Which solvable potential comes closest to a sum of two powers?

In the continuum in three dimensions, H = −∇² + V(r) (ħ = 1, mass ½), with V(r) = r − 4/r. With n radial nodes, bound the levels (n = 0, ℓ = 3), (n = 0, ℓ = 4), (n = 0, ℓ = 6) and (n = 2, ℓ = 3) by pointwise comparison with solvable potentials. Errors, in brackets, are relative to the kinetic energy.

Bounds are rounded outwards (lower ones down, upper ones up). Errors and the gap come from the printed numbers.

Let U be V plus the centrifugal term. If U − W ≥ c everywhere, min–max puts each level above c plus W's level, and U − W ≤ c puts it below. Each c is proved in interval arithmetic, for rounded parameters. Only some of the forms tried are listed. On each side the last is the best, leaving aside any that barely improves on a simpler one. Errors are measured from the middle of the node count's interval.

For n = 0, ℓ = 3, U = r − 4/r + 12/r², and a validated node count gives 3.6822 < E < 3.6823, with a kinetic energy near 2.21.
- The Coulomb form, W = s(s − 1)/r² − b/r, has the level −b²/(2n + 2s)². With s = 4 and b = 11.7: W = 12/r² − 11.7/r and U − W ≥ 5.549, tightest at r ≈ 2.8. Adding −(11.7/8)² ≈ −2.139 gives E ≥ 3.41 (12%).
- The Pöschl–Teller form, W = α²s(s − 1)/sinh²(αr) − α²b(b + 1) sech²(αr), has the level −α²(b − s − 2n)² if b > s + 2n. With α = 0.2, s = 3.33 and b = 13.1: W = 0.310356/sinh²(0.2r) − 7.3884 sech²(0.2r) and U − W ≥ 7.4811, tightest at r ≈ 2.1. Adding −(0.2·9.77)² ≈ −3.81812 gives E ≥ 3.662 (0.92%).
- From below, the search found no gain from moving s away from 4 in the Coulomb form.
- The oscillator form, W = s(s − 1)/r² + b²r², has the level b(4n + 2s + 1). With s = 4 and b = 0.487: W = 12/r² + 0.237169r² and U − W ≤ −0.467, tightest at r ≈ 3.0. Adding 0.487·9 ≈ 4.383 gives E ≤ 3.92 (11%).
- The trigonometric Rosen–Morse form, W = s(s − 1)α²/sin²(αr) − bα cot(αr), has the level −b²/(2n + 2s)² + α²(n + s)² inside a wall at π/α. With α = 0.33, s = 4.61 and b = 10.7: W = 1.81232469/sin²(0.33r) − 3.531 cot(0.33r) and U − W ≤ 2.7305, tightest at r ≈ 3.6. Adding 1.5213² − (10.7/9.22)² ≈ 0.96755 gives E ≤ 3.699 (0.76%).
- From above, the search found no gain from moving s away from 4 in the oscillator form.
The gap is 1.7%. This is how far the two best curves lie from U:
r | 1.5 | 2.1 | 2.9 | 3.8 | 4.7
probability inside r | 2% | 14% | 50% | 86% | 98%
Pöschl–Teller, below | 0.1002 | 0.0001 | 0.0108 | 0.0044 | 0.0419
trigonometric Rosen–Morse, above | 0.0543 | 0.0026 | 0.0071 | 0.0016 | 0.0815

For n = 0, ℓ = 4, U = r − 4/r + 20/r², and a validated node count gives 4.6401 < E < 4.6402, with a kinetic energy near 2.36.
- Coulomb, with s = 5 and b = 15: W = 20/r² − 15/r and U − W ≥ 6.633, tightest at r ≈ 3.3. Adding −(15/10)² ≈ −2.250 gives E ≥ 4.38 (11%).
- Pöschl–Teller, with α = 0.17, s = 4.35 and b = 16.4: W = 0.42114525/sinh²(0.17r) − 8.246904 sech²(0.17r) and U − W ≥ 8.8237, tightest at r ≈ 2.5. Adding −(0.17·12.05)² ≈ −4.1964 gives E ≥ 4.627 (0.56%).
- Oscillator, with s = 5 and b = 0.427: W = 20/r² + 0.182329r² and U − W ≤ 0.126, tightest at r ≈ 3.6. Adding 0.427·11 ≈ 4.697 gives E ≤ 4.83 (8.0%).
- Trigonometric Rosen–Morse, with α = 0.28, s = 5.88 and b = 14.2: W = 2.24964096/sin²(0.28r) − 3.976 cot(0.28r) and U − W ≤ 3.3999, tightest at r ≈ 2.5. Adding 1.6464² − (14.2/11.76)² ≈ 1.2526 gives E ≤ 4.653 (0.54%).

For n = 0, ℓ = 6, U = r − 4/r + 42/r², and a validated node count gives 6.25369 < E < 6.25370, with a kinetic energy near 2.71.
- Coulomb, with s = 7 and b = 22.9: W = 42/r² − 22.9/r and U − W ≥ 8.694, tightest at r ≈ 4.4. Adding −(22.9/14)² ≈ −2.676 gives E ≥ 6.01 (9.0%).
- Pöschl–Teller, with α = 0.12, s = 6.21 and b = 27.1: W = 0.46589904/sinh²(0.12r) − 10.965744 sech²(0.12r) and U − W ≥ 12.53187, tightest at r ≈ 3.6 and 5.5. Adding −(0.12·20.89)² ≈ −6.28405 gives E ≥ 6.2478 (0.22%).
- Oscillator, with s = 7 and b = 0.36: W = 42/r² + 0.1296r² and U − W ≤ 0.989, tightest at r ≈ 4.6. Adding 0.36·15 ≈ 5.400 gives E ≤ 6.39 (5.0%).
- Trigonometric Rosen–Morse, with α = 0.21, s = 8.63 and b = 24.1: W = 2.90384829/sin²(0.21r) − 5.061 cot(0.21r) and U − W ≤ 4.92705, tightest at r ≈ 3.6. Adding 1.8123² − (24.1/17.26)² ≈ 1.33480 gives E ≤ 6.2619 (0.30%).

For n = 2, ℓ = 3, U = r − 4/r + 12/r², and a validated node count gives 6.4405 < E < 6.4406, with a kinetic energy near 2.89.
- Coulomb, with s = 4 and b = 18.6: W = 12/r² − 18.6/r and U − W ≥ 7.641, tightest at r ≈ 3.8. Adding −(18.6/12)² ≈ −2.403 gives E ≥ 5.23 (42%).
- Pöschl–Teller, with α = 0.15, s = 3.31 and b = 20.8: W = 0.17203725/sinh²(0.15r) − 10.2024 sech²(0.15r) and U − W ≥ 10.4711, tightest at r ≈ 1.8 and 6.0. Adding −(0.15·13.49)² ≈ −4.0946 gives E ≥ 6.376 (2.2%).
- Oscillator, with s = 4 and b = 0.343: W = 12/r² + 0.117649r² and U − W ≤ 1.26, tightest at r ≈ 4.9. Adding 0.343·17 ≈ 5.831 gives E ≤ 7.10 (23%).
- Trigonometric Rosen–Morse, with α = 0.26, s = 5.04 and b = 15.2: W = 1.37644416/sin²(0.26r) − 3.952 cot(0.26r) and U − W ≤ 4.3366, tightest at r ≈ 1.8 and 5.9. Adding 1.8304² − (15.2/14.08)² ≈ 2.1849 gives E ≤ 6.522 (2.8%).

By these comparisons, the step from (n = 0, ℓ = 6) up to (n = 2, ℓ = 3) is between 0.11 and 0.28, which proves their order.